Random springs in a harmonic Kekulé honeycomb lattice: the zero-point energy

Atoms of mass 1 on the infinite Kekulé honeycomb lattice (disjoint hexagons, joined by link bonds) have one displacement x each. A site has 2 hexagon bonds and 1 link bond. A bond costs ½K(x_i − x_j)², with K = 2 (hexagon) and 1 (link). Independently, with probability 3/4, each bond has its stiffness multiplied by 1/9.
Bound the quantum ground-state energy per atom, e, with ħ = 1.

Bounds and ranges, including those in percent, are rounded outwards (lower ends down, upper ends up). Gaps and other percentages come from the printed bounds.

Let ξ = 1 or 1/9 be the factor on a bond's stiffness, so that ξ_k = ⟨ξᵏ⟩ = 1/3, 7/27, 61/243, 547/2187, 4921/19683. With D the force-constant matrix in mass-weighted coordinates, e = ½ tr √D per atom. This is 1.05002 to 1.05007 if every ξ = 1, and 0.35000 to 0.35003 if every ξ = 1/9. It is jointly concave in the ξ's and, as a trace norm, jointly convex in their square roots. By Jensen's inequality, the uniform crystal with ξ = 1/3 gives e ≤ 0.6063, and that with ξ = 1/4 = ⟨√ξ⟩² gives e ≥ 0.5250. The latter is also the energy of two pure domains, up to rounding.

At most μ₀ = 1 mode per atom can have ω > 0. The moments μ_k = tr Dᵏ per atom are sums over closed walks on the springs. Staying on one has the weight K(1/m_i + 1/m_j), and stepping to another at the same atom ±K/m. Using one bond j times brings a factor ξ_j:
μ₁ = 5ξ₁ = 5/3
μ₂ = 18ξ₂ + 16ξ₁² = 58/9
μ₃ = 68ξ₃ + 168ξ₁ξ₂ + 24ξ₁³ = 7892/243
μ₄ = 264ξ₄ + 832ξ₁ξ₃ + 432ξ₂² + 576ξ₁²ξ₂ = 132152/729
μ₅ = 1040ξ₅ + 4000ξ₁ξ₄ + 4400ξ₂ξ₃ + 3760ξ₁²ξ₃ + 3760ξ₁ξ₂² + 640ξ₁³ξ₂ ≈ 1075.121

Now 2e sums ω over the modes, and μ_k sums ω²ᵏ. By Hölder's inequality, e ≤ ½√(μ₀μ₁) ≤ 0.6455 and e ≥ ½√(μ₁³/μ₂) ≥ 0.4237. Polynomials that are nonnegative for ω ≥ 0 and have no odd power beyond ω, summed over the modes, do better:
(ω − 1)²(ω − 2.5)²(ω² + 7ω + 14.75) = ω⁶ − 17ω⁴ + 138.1875ω² − 214.375ω + 92.1875 ≥ 0, so 428.75e ≤ 92.1875μ₀ + 138.1875μ₁ − 17μ₂ + μ₃, or e ≤ 0.5725.
ω(ω − 1.5)²(ω − 2.5)²(316ω³ + 2528ω² + 7201ω + 7680) = 316ω⁸ − 5597ω⁶ + 36387.25ω⁴ − 129135.9375ω² + 108000ω ≥ 0, so 216000e ≥ 129135.9375μ₁ − 36387.25μ₂ + 5597μ₃ − 316μ₄, or e ≥ 0.4871.

Such polynomials with n double roots need the moments up to μ_2n, and the best roots are Gauss nodes. The moments are exact, from an expansion in the fluctuations of ξ with the listed number of terms.
n | μ_2n/μ_(2n−1) | terms | e ≥ | e ≤ | gap/upper bound | seconds from n − 1 to n
2 | 5.58 | 61 | 0.493 | 0.568 | 13% | 0.002
3 | 6.20 | 323 | 0.523 | 0.557 | 6.1% | 0.003
4 | 6.62 | 1607 | 0.5336 | 0.5523 | 3.4% | 0.006
5 | 6.92 | 7781 | 0.5387 | 0.5506 | 2.2% | 0.02
6 | 7.13 | 36848 | 0.5413 | 0.5494 | 1.5% | 0.1
8 | 7.41 | 790013 | 0.5445 | 0.5485 | 0.73% | 4
9 | 7.52 | 3619812 | 0.54531 | 0.54826 | 0.54% | 24
In all, 0.54531 ≤ e ≤ 0.54826.

The random mixture lies 3.8% to 4.5% above two pure domains. At other probabilities, with n = 8:
probability | μ₁ | μ₂ | e ≥ | e ≤ | excess over domains
0.1 | 41/9 | 29.504 | 0.99110 | 0.99243 | 1.1% to 1.3%
0.25 | 35/9 | 1882/81 | 0.89844 | 0.90032 | 2.6% to 2.9%
0.5 | 25/9 | 1138/81 | 0.7294 | 0.7326 | 4.1% to 4.7%
0.9 | 1 | 2.64 | 0.4274 | 0.4314 | 1.7% to 2.8%